Anisotropic Rabi model with a Stark term: lowest level of a sector

A doublet (σz = ±1, σ₊ = σ₋† = |↑⟩⟨↓|) couples to an untruncated oscillator a. In units of a's quantum,
H = a†a + 0.5σz − 0.5σz a†a + (aσ₊ + a†σ₋) + 1.5(a†σ₊ + aσ₋).
Enclose the lowest energy E among the states that H connects to |0,↑⟩ (no quanta).

Bounds are rounded outwards (lower ones down, upper ones up). Gaps, misses and percentage errors come from the printed numbers.

aσ₋ annihilates |0,↑⟩, and a†σ₋ and a†σ₊ alternately generate |0,↑⟩, |1,↓⟩, |2,↑⟩, |3,↓⟩, |4,↑⟩, …. In this chain d(n) = ⟨n|H|n⟩ and β(n) = ⟨n−1|H|n⟩², counting sites from 0.
|2j,↑⟩: d(2j) = 2j + 0.5 − 0.5(2j) = j + 0.5, β(2j) = 2.25(2j).
|2j+1,↓⟩: d(2j+1) = (2j+1) − 0.5 + 0.5(2j+1) = 3j + 1, β(2j+1) = 2j+1.
Thus d = 0.5, 1, 1.5, 4, 2.5, 7, 3.5, 10, … and β = 0, 1, 4.5, 3, 9, 5, 13.5, 7, ….

For any weight q > 0, a link can lower the energy by at most qψ(n)² + (β/q)ψ(n−1)², by a completed square. So H ≥ diag R, with R(n) = d(n) − q(n) − β(n+1)/q(n+1) and q(0) = 0. The weights q(2j) = 0.5(2j) and q(2j+1) = 0.25(2j+1) give
R(2j) = j + 0.5 − 0.5(2j) − 4 = −3.5,
R(2j+1) = 3j + 1 − 0.25(2j+1) − 4.5 = 2.5j − 3.75.
So R = −3.5, −3.75, −3.5, −1.25, −3.5, … and E ≥ R(1) = −3.75.

Now keep sites 0 to 10 exact. For the tail, q(2j) = 0.4(2j) and q(2j+1) = 0.4(2j+1) give
R(2j) = j + 0.5 − 0.4(2j) − 2.5 = 0.2j − 2,
R(2j+1) = 3j + 1 − 0.4(2j+1) − 5.625 = 2.2j − 5.025.
Beyond site 10, R(n) ≥ R(12) = −0.8 ≥ x = −1.635, so there the pivots of H − x, eliminated inwards by p(n) = d(n) − x − β(n+1)/p(n+1), are at least q(n). From q(11) = 4.4, rounding down:
p(10): 7.135 − 11/4.4 → 4.635
p(9): 14.635 − 22.5/4.635 → 9.78
p(8): 6.135 − 9/9.78 → 5.214
p(7): 11.635 − 18/5.214 → 8.182
p(6): 5.135 − 7/8.182 → 4.279
p(5): 8.635 − 13.5/4.279 → 5.48
p(4): 4.135 − 5/5.48 → 3.222
p(3): 5.635 − 9/3.222 → 2.841
p(2): 3.135 − 3/2.841 → 2.079
p(1): 2.635 − 4.5/2.079 → 0.47
p(0): 2.135 − 1/0.47 → 0.007
All are positive, so E ≥ −1.635. The state ψ = (46, −98, 100, −61, 57, −23, 20, −6, 5, −1, 1) has Σψ² = 29682 and Σdψ² = 1058 + 9604 + 15000 + 14884 + 8122.5 + 3703 + 1400 + 360 + 112.5 + 13 + 5.5 = 54262.5, and the links subtract 2(4508√1 + 9800√4.5 + 6100√3 + 3477√9 + 1311√5 + 460√13.5 + 120√7 + 30√18 + 5√9 + 1√22.5) ≥ 102759, so ⟨H⟩ ≤ (54262.5 − 102759)/29682 ≤ −1.633.

The coupling lowers the level by S = d(0) − E ≈ 2.13. Each row is a separate certificate, whose pivots keep more digits than the worked ones.
last site kept | lower (pivots) | upper (chain cut there) | gap/S | time
1 | −4.82 | −0.28 | 2.1 | 2 ms
3 | −2.69 | −1.42 | 0.60 | 2 ms
5 | −1.75 | −1.60 | 0.070 | 2 ms
8 | −1.6370 | −1.6334 | 0.0017 | 2 ms
11 | −1.634051 | −1.634039 | 5.6e-6 | 2 ms
14 | −1.634045427 | −1.634045364 | 3.0e-8 | 3 ms

The bound −3.75 misses by 99% of S, of which 26% is ⟨R⟩ − R(1) and 74% the dropped squares. Uncertified, ⟨a†a⟩ ≈ 2.00 and ⟨σz⟩ ≈ 0.063.

Second-order perturbation theory about site 0 gives 0.5 − 1/0.5 ≈ −1.500, which is too high by 6.3% of S. Fourth order adds (1/0.5²)(1/0.5 − 4.5/1) ≈ −10.000, and the sum, −11.500, is too low by 463% of S. Without the even links (rotating-wave approximation) the lowest level is in the pair |0,↑⟩, |1,↓⟩, at 0.75 − √(0.25² + 1) ≈ −0.2808, which is too high by 64% of S.

With the couplings scaled by λ, new round weights, and the miss and S taken from each row's upper bound:
λ | bound from the least R | E | its miss/S
0.25 | 0.2500 | [0.3439, 0.3440] | 60%
0.5 | −0.500 | [−0.163, −0.162] | 51%
1.5 | −19.37 | [−3.73, −3.72] | 371%
2 | −17.25 | [−6.64, −6.63] | 149%
3 | −39.8 | [−15.0, −14.9] | 162%